A spin-5 Bose gas with collision energies 4, 1, 2, 0, 9, 5: bounds for all particle numbers

N bosons of spin f = 5 share one spatial mode, so each has 11 states. With n_F the number of pairs of total spin F = 0, 2, 4, 6, 8, 10,
H = 4 n₀ + n₂ + 2 n₄ + 9 n₈ + 5 n₁₀.
Bound the ground-state energy E_N for every N, and the energy per pair e = lim 2E_N/N².

Bounds are rounded outwards (lower ones down, upper ones up), and the certificate's constant and x_F terms down. Gaps and percentages come from the printed numbers, and pair fractions are rounded to sum to 1.

The energy per pair is linear in the fractions x_F of pairs with each F, and any condensate bounds it from above. In one Zeeman state the x_F are squared Clebsch–Gordan coefficients, and the energies are about 5 for |5⟩, 6.895 for |4⟩, 4.363 for |3⟩, 4.184 for |2⟩, 3.874 for |1⟩ and 4.074 for |0⟩. The lowest has x = (0, 25/143, 20/143, 28/187, 504/2717, 1470/4199). Among all superpositions of two Zeeman states, the following have the two lowest interior minima. The state √p |5⟩ + √(1 − p) |−3⟩ has at most 5 p² + (7047/1615) (1 − p)² + 3.0885 p(1 − p), which is at most 3.097 at p = 0.449. The state √p |5⟩ + √(1 − p) |−2⟩ has at most 5 p² + 4.1836 (1 − p)² + 3.7564 p(1 − p), which is at most 3.205 at p = 17/40. Varying all 11 amplitudes gives e ≤ 2.912, with x ≈ (0, 0.0367, 0.2386, 0.3147, 0.0868, 0.3232).

For k = 1, …, 10, the rank-k multipole's square, N + 2 Σ R_k(F) n_F with the 6j symbol R_k(F) = 11{5 5 F; 5 5 k}, isn't negative. So G_k = Σ R_k(F) x_F ≥ −1/(N − 1), which tends to 0. Minimizing over the x_F under such conditions bounds e from below. Start from e ≥ 0 at x₆ = 1, and each time impose the violated one that gains most. Bounds come from the unrounded minima.
1. G₁ = (−30 x₀ − 27 x₂ − 20 x₄ − 9 x₆ + 6 x₈ + 25 x₁₀)/30 is −0.3 there. Imposing G₁ ≥ 0 gives e ≥ 1.323, at x₆ = 25/34 and x₁₀ = 9/34. In its place, G₅ (which was −0.38) would give 0.728, G₆ (which was −0.096) would give 0.349 and G₂ (which was −0.38) would give 0.349.
2. G₅ = (−156 x₀ + 22 x₂ + 40 x₄ − 59 x₆ + 66 x₈ + 9 x₁₀)/156 is −0.263 there. Imposing G₅ ≥ 0 gives e ≥ 2.549, at x₄ ≈ 0.339, x₆ ≈ 0.287 and x₁₀ ≈ 0.374. In its place, G₆ (which was −0.066) would give 1.724 and G₂ (which was −0.13) would give 1.615.
3. G₄ = (234 x₀ + 36 x₂ − 107 x₄ + 36 x₆ + 36 x₈ + 36 x₁₀)/234 is −0.053 there. Imposing G₄ ≥ 0 gives e ≥ 2.562, at x₂ ≈ 0.090, x₄ ≈ 0.252, x₆ ≈ 0.264 and x₁₀ ≈ 0.394. In its place, G₇ (which was −0.032) would give 2.555.
4. G₆ = (13260 x₀ − 5066 x₂ + 2040 x₄ − 1271 x₆ + 4614 x₈ + 225 x₁₀)/13260 is −0.014 there. Imposing G₆ ≥ 0 gives e ≥ 2.631, at x₀ ≈ 0.008, x₂ ≈ 0.082, x₄ ≈ 0.263, x₆ ≈ 0.249 and x₁₀ ≈ 0.398.
All 10 now hold. As Σ x_F = 1,
4 x₀ + x₂ + 2 x₄ + 9 x₈ + 5 x₁₀ ≥ 2.6314 + 1.5 G₁ + 6.32 G₅ + 4.362 G₄ + 4.826 G₆ + 1.0444 x₈,
so for every N, 2.6314 N(N − 1) − 17.008 N ≤ 2E_N ≤ 2.912 N(N − 1). This certificate is rounded.

Unrounded, the best condensate has, for k ≤ 8, G₁ ≈ 0.00011, G₂ ≈ 0.090, G₃ ≈ 0.25, G₄ ≈ 0.0080, G₅ ≈ 0.0027, G₆ ≈ 0.028, G₇ ≈ 0.052, G₈ ≈ 0.13. With its energy rounded up to 2.912, the excess of 0.2806 over 2.6314 comes from the certificate's terms (multiplier times value in the unrounded state), led by 4.826·0.0282 for G₆ (49%), 1.0444·0.0868 for x₈ (32%), 4.362·0.00801 for G₄ (12%) and 6.32·0.00273 for G₅ (6%). The other 1% is rounding and smaller terms.

Any q of the bosons have at least the q-particle ground energy, so that energy per pair also bounds e. It can be taken for the plain H, or after subtracting the best multiples of the G_k.
q | levels | e ≥, plain | e ≥, with G_k | gap | time
2 | 6 | 0.000 | 2.631 | 20% | 1 ms
3 | 18 | 0.455 | 2.631 | 20% | 0.2 s
4 | 55 | 1.498 | 2.632 | 20% | 0.4 s
6 | 338 | 1.753 | 2.647 | 19% | 2 s
Gaps are shares of 95/22 − 2.912, the gain over the mean pair energy. So 2.647 ≤ e ≤ 2.912, with the lower bound from the row q = 6, whose own certificate isn't printed. With the energy capped at that upper bound, the linear program proves that the optimal condensate has x₀ ≤ 0.040 and a spin per boson, √(30 G₁), of at most 2.04.

At finite N, the bounds on E_N are:
N | ≥ (same certificate) | ≥ (linear program at this N) | ≤ (diagonalization) | ≤ (condensate)
5 | −16.3 | 7.2 | 17.5 | 29.2
6 | −11.6 | 16.3 | 26.4 | 43.7
8 | 5.6 | 42.2 | 62.6 | 81.6
9 | 18.1 | 59.0 | 81.8 | 104.9
12 | 71.6 | 124.5 | 160.2 | 192.2